The lowest [3,1]Fᵉ level of four electrons on a many-valley donor of charge 4, by projecting the repulsion

In an isotropic effective-mass model, four electrons with spin and valley labels are bound to a fixed charge Z = 4. In the continuum and in effective hartree, H = Σᵢ(pᵢ²/2 − 4/rᵢ) + Σᵢ<ⱼ 1/rᵢⱼ. The sector [3,1]Fᵉ has an orbital function of Young symmetry [3,1] (three electrons can share an orbital, but not four), L = 3 and even parity, with multiplets at E₁ ≤ E₂ ≤ …. Enclose E₁.

Bounds and ranges are rounded outwards (lower ends down, upper ends up), with the blocks' levels rounded down. The shares kept and each step's gap come from the printed numbers.

Without repulsion the orbitals lie at −8/n², and [3,1]Fᵉ begins with 1s²2p4f (two levels) at −18.5. So E₁ ≥ −18.5. As Z → ∞ the lowest level becomes 1s²2p4f. The hydrogenic Slater integrals of 1s²2p4f, in units of Z, are F⁰ = 5/8 for 1s²; F⁰ = 59/243, G¹ = 112/2187 for 1s2p; F⁰ = 122069/1953125, G³ = 704/48828125 for 1s4f; F⁰ = 14713/236196, F² = 4085/413343, G² = 4784/1594323, G⁴ = 1040/531441 for 2p4f.

For a projector P on pair functions, Cauchy–Schwarz gives 1/r₁₂ ≥ P(P r₁₂ P)⁻¹P (Bazley). With a single function this replaces ⟨1/r₁₂⟩ by 1/⟨r₁₂⟩. At Z = 4 the six pairs of 1s²2p4f [3,1]Fᵉ are:
pair | number | ⟨1/r₁₂⟩ | ⟨r₁₂⟩ | share kept
1s² [2]S | 1 | F⁰ = 2.500 | 0.5469 | 73%
1s2p [1,1]P° | 1.5000 | F⁰ − G¹/3 = 0.9029 | 1.345 | 82%
1s2p [2]P° | 0.5000 | F⁰ + G¹/3 = 1.039 | 1.277 | 75%
1s4f [1,1]F° | 0.1696 | F⁰ − G³/7 = 0.2500 | 4.516 | 89%
1s4f [2]F° | 1.8304 | F⁰ + G³/7 = 0.2500 | 4.516 | 89%
2p4f [1,1]Fᵉ | 0.3305 | F⁰ − F²/5 + 3G²/35 − G⁴/21 = 0.2419 | 4.682 | 88%
2p4f [2]Fᵉ | 0.6695 | F⁰ − F²/5 − 3G²/35 + G⁴/21 = 0.2406 | 4.685 | 89%
Summed over pairs, that keeps 3.99 of a repulsion of 5.11.

Let P cover all pairs from 1s, 2p, 4f, so that an electron outside this set feels no repulsion. Lower all omitted orbitals of each l to the first of them, written for instance ≥3d (Fox). This comparison Hamiltonian splits into blocks. The inner block, with all four in the set, has 30 states, starting at −14.502. The others have infinitely degenerate levels. Here are the lowest few, one for each symmetry of the core, which is named by its largest component:
1s² [2]S + ≥3d, ≥3d: −14.165 − 8/9 − 8/9 ≥ −15.943
1s²4f [2,1]F° + ≥3p: −14.223 − 8/9 ≥ −15.112
1s²4f [3]F° + ≥3p: −14.223 − 8/9 ≥ −15.112
1s²2p [2,1]P° + ≥5f: −14.659 − 8/25 ≥ −14.979
The first undercuts −14.502, so E₁ ≥ −15.943.

Next we add hydrogenic shells or compact orbitals r^(l+j) exp(−8r), j = 0, 1, …, whose one-electron levels are also replaced by lower bounds. Compact (1,1) means one s and one p in all. At each step E₁ lies above the lesser of the two block columns, and below full CI in the same orbitals, all verified in interval arithmetic. Gaps are relative to 4.303, the best CI energy's rise above −18.5, and times leave out the integrals and the other moves.
step | added | states | inner block's lowest level | lowest other block | CI | gap | seconds | other moves tried, and their gaps
1 | 1s, 2p, 4f | 30 | −14.502 | [2]S + ≥3d, ≥3d at −15.943 | −13.385 | 59% | 0.4 | –
2 | 3p–4p, 3d–4d, 5f–6f | 3937 | −14.741 | [2,1]P° + ≥7f at −14.880 | −14.032 | 20% | 3.2 | –
3 | compact (1,1) | 6144 | −14.434 | [2,1]P° + ≥7f at −14.573 | −14.096 | 11% | 2.4 | 7f–8f: 18%
4 | compact (2,2,1) | 13281 | −14.308 | [2,1]P° + ≥7f at −14.448 | −14.163 | 6.6% | 5.1 | 7f–8f: 9.3%
5 | 7f–8f | 29813 | −14.316 | [2,1]P° + ≥9f at −14.383 | −14.173 | 4.9% | 16 | compact (3,3,2,1): 5.0%
6 | compact (3,3,2,1) | 69102 | −14.271 | [2]S + ≥5d, ≥5d at −14.343 | −14.197 | 3.4% | 31 | 9f: 4.8%
Step 2 moves the limiting block's ≥3d to ≥5d for two electrons, worth 8(1/9 − 1/25 + 1/9 − 1/25) = 1.14, and the bound, now set by [2,1]P° + ≥7f, gains 1.063. Step 5 moves the limiting block's ≥7f to ≥9f, worth 8(1/49 − 1/81) = 0.0645, and the bound, now set by [2,1]P° + ≥9f, gains 0.065. The block [2]S + ≥5d, ≥5d still limits the last step. Further shells weren't added, within the limits set on the ladder. Thus −14.343 ≤ E₁ ≤ −14.197, from step 6.

These diagnostics are uncertified, and use unrounded values. The last CI state's repulsion of 3.43 comes mainly from the pair symmetries below. The fourth column is the share that the projection misses in each step's own CI state. The last is how far the lowest inner level, whichever state that then is, falls if this symmetry's repulsion is dropped.
symmetry | pairs | repulsion | missed at steps 1–6 | fall
[2]S | 1.00 | 2.21 | 27%, 26%, 6.3%, 2.8%, 2.8%, 1.9% | 2.29
[1,1]P° | 1.50 | 0.762 | 18%, 3.0%, 2.1%, 1.3%, 1.3%, 0.76% | 0.995
[2]P° | 0.50 | 0.268 | 25%, 4.3%, 2.9%, 1.8%, 1.8%, 1.0% | 1.46
[2]F° | 1.83 | 0.121 | 11%, 0.59%, 0.59%, 0.60%, 0.057%, 0.059% | 0.266
[2]Fᵉ | 0.67 | 0.0435 | 11%, 1.7%, 1.7%, 1.7%, 0.77%, 0.75% | 0.0841
[1,1]Fᵉ | 0.33 | 0.0218 | 12%, 1.7%, 1.7%, 1.7%, 0.77%, 0.75% | 0.0738
In all 0.052 is missed, 82% of it in [2]S pairs, against a last gap of 0.146 that includes a drop of 0.072 to the block [2]S + ≥5d, ≥5d. Traces aside, the CI state (in brackets, the inner block's) has 1.998 (1.998) s, 1.002 (1.002) p and 1.000 (1.000) f electrons, and in unscreened orbitals it includes 26% (28%) 1s²2p6f, 17% (14%) 1s²3p6f, 17% (17%) 1s²2p7f and 13% (14%) 1s²2p5f.

A core with L = 0 and even parity can't couple with a free electron to Fᵉ. Separate bounds on the levels of three electrons put the start of the [3,1]Fᵉ continuum in [−14.21, −14.17]. The bounds don't show that E₁ lies below the edge, but only that it's bound by at most 0.18. With the inner block's next level in place of its lowest, the best step gives only E₂ ≥ −14.343, which proves no gap above E₁.

Beyond first order, Δ = E₁ + (37/32)Z² − 1.27879Z lies in [−0.959, −0.812]. Projection and CI at other charges give:
Z = 6 (1s, 2p–3p, 3d, 4f–7f + 14 compact): E₁ in [−34.856, −34.747], Δ in [−0.904, −0.794]
Z = 10 (1s, 2p–3p, 3d, 4f–6f + 14 compact): E₁ in [−103.824, −103.605], Δ in [−0.987, −0.767]